Weighted clusters for the spin-1/2 Heisenberg model on a modulated dice lattice, J = (0.3, 1)

Spins 1/2 sit on an infinite dice lattice with a periodic pattern of couplings. Its 2D cell has three sites (A, B1, B2), and B1(0,−1) is B1 shifted by (0,−1) cells. Each cell's six bonds form two symmetry classes:
class 1, J₁ = 0.3: A–B1, A–B2 (making three-site paths)
class 2, J₂ = 1: A–B1(0,−1), A–B1(1,−1), A–B2(0,1), A–B2(−1,1) (making one-dimensional strands)
H = Σ J Sᵢ·Sⱼ counts each bond once, with ħ = 1. Bound the ground-state energy per site, e.

Bounds are rounded outwards (lower ones down, upper ones up). Unless stated otherwise, gaps and percentages come from the printed numbers.

Let c₁, c₂ be the means of ⟨S·S⟩ over each class. Then e = 0.2 c₁ + (4/3)c₂. Adding angular momenta shows 4c₂ ≥ −3/2 on a four-arm star (A, B1(0,−1), B2(0,1), B1(1,−1), B2(−1,1)) and 2c₁ + 4c₂ ≥ −2 on a six-arm star (A, B1, B2, B1(0,−1), B2(0,1), B1(1,−1), B2(−1,1)). Multiplying by 7/30 and 0.1 and summing gives e ≥ −0.5500.

Any state bounds e from above. These repeat a unit along the given cell vectors, perhaps with commuting or disjoint gates on top, so that interval arithmetic can evaluate them on the infinite lattice.
optimized unit | repeated by | e ≤
three unentangled spins | (1,0) (0,1) | −0.3833
three spins with 6 commuting gates exp(−iθSᶻSᶻ), one a bond, in local axes | (1,0) (0,1) | −0.4997
one 15-site cluster | (2,−3) (1,1) | −0.4988
one 15-site cluster joined by one 4-site gate | (2,−3) (1,1) | −0.5107

For Anderson's cluster bound, spread one cell's total couplings, 0.6 for c₁ and 4 for c₂, over the matching terms in a cluster, to make an operator W. Averaged over its symmetry copies, ⟨W⟩ = 3e in the ground state, so e ≥ λ/3 for its lowest eigenvalue λ. The weights can be tuned, and other terms added with weights that cancel over equivalent places, since neither changes that average. These are six of 49 clusters tried with tuned weights, each the best trade-off of bound and simplicity in its size range, except III, picked as a weaker contrast:
I, B1 with its three neighbours and one further site: B1, A, A(0,1), A(−1,1), B2(−1,2)
II, A with five of its six neighbours and two further sites: A, B1(0,−1), B1(1,−1), B2(0,1), B2(−1,1), B2, A(0,−1), A(1,−1)
III, a class-2 square with six of its ten neighbours: A, B1(0,−1), A(−1,0), B2(−1,1), A(0,−1), A(−1,1), B1, B2, B1(−1,0), B2(−1,0)
IV, A with its six neighbours and four further sites: A, B1, B2, B1(0,−1), B2(0,1), B1(1,−1), B2(−1,1), A(0,1), A(0,−1), A(1,−1), A(−1,1)
V, A with its six neighbours and six further sites: A, B1, B2, B1(0,−1), B2(0,1), B1(1,−1), B2(−1,1), A(1,0), A(−1,0), A(0,1), A(0,−1), A(1,−1), A(−1,1)
VI, a class-2 square with its ten neighbours and two further sites: A, B1(0,−1), A(−1,0), B2(−1,1), A(0,−1), A(−1,1), B2(0,1), B1(1,−1), B1(−1,−1), B2(−2,1), A(1,0), A(−2,0), B1, B2, B1(−1,0), B2(−1,0)

The table has certified lower bounds on e, with the number of free weights in brackets. The gap is from a row's best bound to the best trial state's energy, relative to that energy's magnitude, 0.5107.
cluster | sites | bonds by class | equal weights | tuned weights | added pair terms | added four-site terms | gap | seconds
I | 5 | 1+4 | −0.6896 | −0.6834 (1) | none free | none free | 34% | <0.1
II | 8 | 3+6 | −0.6044 | −0.5413 (3) | −0.5412 (4) | −0.5412 (7) | 6.0% | 0.2
III | 10 | 6+8 | −0.6764 | −0.6739 (2) | none free | none free | 32% | 0.3
IV | 11 | 6+8 | −0.6298 | −0.5342 (2) | none free | none free | 4.6% | 0.3
V | 13 | 6+12 | −0.6304 | −0.5337 (3) | −0.5332 (6) | not run | 4.4% | 2
VI | 16 | 6+16 | −0.5945 | −0.5271 (4) | −0.5212 (12) | not run | 2.1% | 26
On VI, tuned weights close 80% of the gap from −0.5945 and added pair terms 7.0%. The 8 sites of II beat the 10 of III by 0.1327.

Number the sites of VI from 1 to 16. Each row's terms share its weight evenly.
for | terms | equal weight | mean in a ground state of that W | tuned weight
c₁ | 1–13, 1–14, 3–15, 3–16 | 0.4 | −0.187 | 0.64
c₁ | 2–5, 4–6 | 0.2 | −0.195 | −0.04
c₂ | 1–2, 1–4, 2–3, 3–4 | 1 | −0.344 | 2.04
c₂ | 1–7, 1–8, 3–9, 3–10 | 1 | −0.350 | 1.82
c₂ | 5–14, 5–16, 6–13, 6–15 | 1 | −0.485 | 0.03
c₂ | 7–11, 8–11, 9–12, 10–12 | 1 | −0.491 | 0.11
Equal weights let c₂ be −0.491 on 7–11 but −0.344 on the equivalent 1–2. Tuning gives these two terms the weights 0.028 and 0.51, and both means become −0.362 in a mixture of the tuned W's lowest states. For total Sᶻ = 2, 3, 4, 5, 6, W's lowest levels are −1.5813, −1.5813, −1.5813, −1.5534, −1.5202, and no other sector goes below the least of them. With these rounded weights, interval Cholesky factorization proves W ≥ −1.5814, so e ≥ −0.5272. The table's −0.5271 comes from a separate certificate, with the weights tuned to seven decimals.

That optimum still tells apart operators that the lattice makes equivalent. Added terms equalize the sets (a), (b) and (c) in turn, each the best of up to four tried, using four of the eight further free weights.
set | added terms | mean just before its turn | weight
(a) | S·S on 1–9, 1–10, 3–7, 3–8 | −0.181 | 0.18
(a) | S·S on 2–11, 2–12, 4–11, 4–12 | −0.267 | −0.18
(b) | S·S on 1–15, 1–16, 3–13, 3–14 | −0.174 | 0.1
(b) | S·S on 5–8, 5–9, 6–7, 6–10 | −0.246 | −0.07
(b) | S·S on 11–13, 11–14, 12–15, 12–16 | −0.287 | −0.03
(c) | S·S on 2–8, 2–9, 4–7, 4–10 | 0.226 | −0.1
(c) | S·S on 13–15, 14–16 | 0.247 | 0.1
The six earlier weights are now 0.59, 0.01, 1.94, 1.83, 0.05, 0.18. With this rounding, W ≥ −1.5656, so e ≥ −0.5219, a gain of 0.0053. With unrounded weights, the three steps bring 61%, 26% and 13% of the gain. The table's −0.5212 comes from a separate certificate, with all twelve free weights tuned to seven decimals.

The best lower bound is the table's entry for VI with added pair terms, whose certificate isn't printed. So −0.5212 ≤ e ≤ −0.5107, which is 0.1274 to 0.1379 below the unentangled state's −0.3833. Quantum Monte Carlo on 972 sites at temperature 1/40 gives an uncertified −0.5159 ± 0.0001, 50% of the way from the lower bound to the upper.
uncertified mean | optimum of cluster VI | best trial state | difference × coefficient in e
c₁ | −0.2112 | −0.1496 | 0.0123
c₂ | −0.3592 | −0.3606 | −0.0019
The last column adds up to 0.0104, which differs from cluster VI's gap of 0.0105 owing to rounding.

Retuning cluster V, without added terms, at other values of J₁ gives these bounds, beside its uncertified means:
J₁ | e ≥ | c₁ | c₂
−0.3 | −0.5380 | 0.20 | −0.37
−0.1 | −0.5119 | 0.19 | −0.37
0.1 | −0.5088 | −0.15 | −0.37
0.5 | −0.5660 | −0.26 | −0.36
0.7 | −0.6032 | −0.29 | −0.35
1.1 | −0.6887 | −0.34 | −0.33
Used as a trial state at another J₁, the original ground state has energy e + ((2/3)c₁)(J₁ − 0.3), which can't be below that row's bound. Since e ≤ −0.5107, J₁ = 1.1 gives c₁ ≥ (−0.6887 + 0.5107)/(8/15) ≥ −0.334 and J₁ = 0.1 gives c₁ ≤ (−0.5088 + 0.5107)/(−2/15) ≤ −0.014.